The best order of 6 unequal ions in a quartic well

6 classical particles move on the x axis: 3 of kind A (charge q = 1, trap energy 0.25x⁴), 2 of kind B (charge q = 2, trap energy 0.5x⁴) and 1 of kind C (charge q = 4, trap energy x⁴). A pair at distance r adds qq′/r. Find the order in the ground state, and enclose its energy E₀.

Bounds, including the cost of other orders, are rounded outwards (lower ones down, upper ones up), and the closest rival's energy down and its slack up. Percentages come from the printed bounds.

In a fixed order each pair energy is convex in x′ − x, so it lies above its tangent at trial positions, a constant force qq′/r². The particles then decouple. With G the net force on one from the others, minimizing qx⁴/4 − Gx gives E ≥ E_trial − Σ [qx⁴/4 − Gx + ¾(G⁴/q)^(1/3)] for that whole order. Take ABBACA at −1.9, −1.28, −0.51, 0.17, 1.05, 1.89. For each later particle, a row gives the distance, the pair energy and the force on that particle.
A₁ | 0.62, 3.2258, 5.2029 | 1.39, 1.4388, 1.0351 | 2.07, 0.4831, 0.2334 | 2.95, 1.3559, 0.4596 | 3.79, 0.2639, 0.0696
B₂ | 0.77, 5.1948, 6.7465 | 1.45, 1.3793, 0.9512 | 2.33, 3.4335, 1.4736 | 3.17, 0.6309, 0.199
B₃ | 0.68, 2.9412, 4.3253 | 1.56, 5.1282, 3.2873 | 2.4, 0.8333, 0.3472
A₄ | 0.88, 4.5455, 5.1653 | 1.72, 0.5814, 0.338
C₅ | 0.84, 4.7619, 5.6689
particle | G | qx³ | slack
A₁ | −7.0006 | −6.859 | 0.00092
B₂ | −4.1674 | −4.1943 | 3.7×10⁻⁵
B₃ | −0.1782 | −0.2653 | 0.0026
A₄ | 0.0066 | 0.0049 | 1.5×10⁻⁵
C₅ | 4.7169 | 4.6305 | 0.00028
A₆ | 6.6227 | 6.7513 | 0.00077
The rows' pair energies sum to 6.7675 + 10.6385 + 8.9027 + 5.1269 + 4.7619, and the trap adds 9.0397. The minimum for ABBACA is therefore in [45.2325, 45.2373].

trial for ABBACA | lower | upper | gap/E₀
equal spacing 0.8 from −2.1, matched to the equilibrium | 40.9 | 45.9 | 11%
equilibrium rounded to 0.1 | 45.04 | 45.29 | 0.55%
equilibrium rounded to 0.01 | 45.2325 | 45.2373 | 0.011%
equilibrium rounded to 0.001 | 45.23628 | 45.23645 | 0.00038%

The closest rival, ACAABB, taken at −1.891, −1.061, −0.204, 0.313, 0.946, 1.7, has the unbalanced forces −0.005, −0.017, 0.001, 0.004, 0.009, 0.006, so it can't go below its energy less its slack, 45.2635 − 0.0001 = 45.2634. Certifying all 30 orders (up to reflection) at their equilibria, in interval arithmetic, took 0.03 s. The table has the lowest 14 and the highest two.
rank | order | spacings | E, at least
1 | ABBACA | 0.62, 0.77, 0.68, 0.88, 0.83 | 45.23643
2 | ACAABB | 0.83, 0.86, 0.52, 0.63, 0.75 | 45.2635
3 | ABBAAC | 0.62, 0.75, 0.64, 0.51, 0.82 | 45.2832
4 | ABABAC | 0.61, 0.60, 0.63, 0.66, 0.84 | 45.342
5 | BBAAAC | 0.74, 0.61, 0.49, 0.49, 0.81 | 45.359
6 | ACABAB | 0.83, 0.87, 0.67, 0.62, 0.60 | 45.362
7 | ABABCA | 0.62, 0.62, 0.66, 1.06, 0.83 | 45.372
8 | ABAABC | 0.61, 0.60, 0.49, 0.64, 1.01 | 45.422
9 | BABAAC | 0.59, 0.60, 0.63, 0.50, 0.82 | 45.427
10 | AABBAC | 0.48, 0.59, 0.79, 0.67, 0.84 | 45.451
11 | AABABC | 0.48, 0.59, 0.63, 0.66, 1.01 | 45.493
12 | AABBCA | 0.48, 0.60, 0.82, 1.07, 0.84 | 45.501
13 | BAABAC | 0.59, 0.47, 0.62, 0.65, 0.83 | 45.524
14 | ACBAAB | 0.83, 1.05, 0.64, 0.48, 0.60 | 45.536
29 | AABCAB | 0.48, 0.61, 1.06, 0.84, 0.62 | 46.149
30 | AAACBB | 0.48, 0.47, 0.83, 1.07, 0.77 | 46.204
The first equilibrium's energy is at most 45.23644. So 45.23643 ≤ E₀ ≤ 45.23644, and the ground state is ABBACA. Any inequivalent order costs at least 0.027 more, about 0.060% of E₀.